The vertical singlet–triplet gap of cis-diazene, by partitioning

cis-Diazene, HNNH, is a chain H–N–N–H with dihedral angle τ (0° is cis), with its middle bond along z, lying in the yz plane when planar. It has N–H = 1.05 Å, N–N = 1.23 Å, ∠HNN = 113° and τ = 0°. Ĥ is the Coulomb Hamiltonian of 10 electrons (6 more are frozen) in 9 orbitals: 2b₂² 3a₁² 4a₁² 1b₁² 3b₂² of Hartree–Fock (RHF) in cc-pVDZ, and the 4 virtual combinations closest to the STO-3G space. Its rounded integrals define a finite-basis problem, not the continuum one. Energies are in mEh, with totals counted from E(RHF) = −109.997 Eh. The Fock levels are 2b₂ −916 (73% on N), 3a₁ −748 (70% on N), 4a₁ −570 (100% on N), 1b₁ −517 (100% on N), 3b₂ −399 (80% on N), 1a₂ 214 (100% on N), 5a₁ 457 (61% on H), 4b₂ 636 (52% on H) and 5b₂ 841 (99% on N). Percentages are uncertified weights of orbitals on sets of like atoms and, below, of vectors in excitations i → a of the RHF determinant (only the largest are listed). The active orbitals are then relaxed to minimize the mean energy of the two states below (CASSCF), and keep their names.

Bound G = E(triplet) − E(singlet) between the lowest states of each spin in these orbitals (labels in C₂v), from growing sets of perturbatively selected configurations. Bounds are rounded outwards. Widths are taken from the printed bounds; other table entries, intermediate steps and diagnostics use unrounded values.

As an exception, the bounds on G come from the printed bounds on the two energies. The Ritz bound U is rounded up.

Each set starts from the heaviest configuration in its spin's lowest state, as found by an untimed diagonalization. The kept configurations give a Ritz bound U, with residual r. Replacing Ĥ's block among the others by anything smaller gives a lower bound, as a small Schur complement. Two choices are a flat floor q, and a scaled diagonal U + κ(D − U), with D each configuration's mean energy. The best q and κ are found from that whole block, and proved by Cholesky factorizations. For small r, the scaled bound is usually about U − e₂/κ, where e₂ = Σr²/(D − U) is the second-order correction.

The singlet (1402 ¹A₁ states) starts from RHF's occupations. Its largest second-order terms are 42.0 (1b₁² → 1a₂²), 18.9 (4a₁ 1b₁ → 1a₂ 5b₂) and 13.8 (3a₁ 1b₁ → 1a₂ 5b₂). With a residual norm of 450.07 and q = 215, the flat bound is 109.33 − √(105.67² + 450.07²) ≈ −353.0.
kept | ms | U | ‖r‖ | q | flat bound | e₂ | κ | scaled bound | state that limits κ
1 | 1700 | 3.7 | 450 | 215 | −353.0 | 150 | 0.43 | −234.2 | 67% 3b₂² → 1a₂²
6 | 1700 | −51.5 | 337 | 216 | −283.0 | 61.5 | 0.48 | −165.5 | 63% 3b₂² → 1a₂²
25 | 1700 | −88.3 | 241 | 534 | −181.8 | 26.4 | 0.57 | −135.9 | 35% 4a₁ → 5a₁
91 | 1600 | −110.9 | 116 | 824 | −128.7 | 4.69 | 0.65 | −119.0 | 39% 1b₁ 3b₂² → 1a₂ 5a₁ 4b₂
257 | 1600 | −114.3 | 60.5 | 896 | −118.5 | 1.11 | 0.69 | −116.1 | 20% 3a₁ 1b₁ 3b₂ → 1a₂ 5a₁²
631 | 3000 | −115.43 | 20.5 | 1532 | −115.71 | 0.106 | 0.76 | −115.58 | 21% 3a₁ 4a₁ 3b₂² → 1a₂² 5a₁²
With 257 kept, the scaled bound is 0.56 under the uncertified −115.536, and the flat one 3.0. Plain U − e₂ is no bound: with 6 kept it gives −113.0, above that −115.536.

The triplet (1890 ³B₁ states) starts from 3b₂ → 1a₂. Its largest second-order terms are 18.2 (4a₁ 1b₁ → 1a₂²), 11.1 (3a₁ 4a₁ → 1a₂ 5b₂) and 9.71 (4a₁ 1b₁ 3b₂ → 1a₂² 5b₂). With a residual norm of 408.19 and q = 426, the flat bound is 263.11 − √(162.89² + 408.19²) ≈ −176.4.
kept | ms | U | ‖r‖ | q | flat bound | e₂ | κ | scaled bound | state that limits κ
1 | 4300 | 100.3 | 408 | 426 | −176.4 | 124 | 0.49 | −88.1 | 34% 2b₂ → 1a₂
9 | 4200 | 65.3 | 328 | 474 | −122.1 | 62.9 | 0.52 | −44.4 | 29% 2b₂ → 1a₂
29 | 5000 | 42.5 | 273 | 511 | −94.4 | 40.5 | 0.57 | −27.0 | 26% 3b₂² → 1a₂ 4b₂
119 | 4100 | 9.4 | 129 | 525 | −31.6 | 6.52 | 0.64 | −1.7 | 65% 1b₁ → 5a₁
333 | 4400 | 4.8 | 73.1 | 1000 | −1.3 | 1.73 | 0.71 | 2.1 | 24% 4a₁ 1b₁ → 5a₁²
851 | 6000 | 3.19 | 22.2 | 1031 | 2.66 | 0.137 | 0.76 | 2.99 | 14% 3a₁ 1b₁ → 5a₁²
With 333 kept, the scaled bound is 0.95 under the uncertified 3.046, and the flat one 4.3. Ignoring the signs outside the kept 333, as Gershgorin's discs do, would cut κ from 0.71 to −0.29.

Factorizations show that no other symmetry of either spin in this space falls below its bound. Row by row, with the better lower bound, G lies in [−91.8, 334.5], [7.1, 230.8], [61.3, 178.4], [109.2, 128.4], [116.4, 120.9] and [118.42, 118.77]. The last is [3.2223, 3.2319] eV, with a width of 0.30% of the uncertified |G| = 118.6 mEh. In this space the singlet is lower, as row 2 is the first to show.

Varying N–H, with new orbitals and about 45% kept:
N–H | singlet | energy | triplet | energy | G
0.90 Å | ¹A₁, 93% RHF's occupations | [−71.623, −71.534] | ³B₁, 94% 3b₂ → 1a₂ | [37.49, 37.63] | [109.024, 109.253]
1.05 Å | ¹A₁, 92% RHF's occupations | [−115.58, −115.43] | ³B₁, 93% 3b₂ → 1a₂ | [2.99, 3.19] | [118.42, 118.77]
1.20 Å | ¹A₁, 90% RHF's occupations | [−99.68, −99.39] | ³B₁, 91% 3b₂ → 1a₂ | [28.77, 29.10] | [128.16, 128.78]
1.30 Å | ¹A₁, 88% RHF's occupations | [−77.82, −77.42] | ³B₁, 88% 3b₂ → 1a₂ | [56.52, 56.96] | [133.94, 134.78]

So G rises at each step from 0.90 Å to 1.30 Å.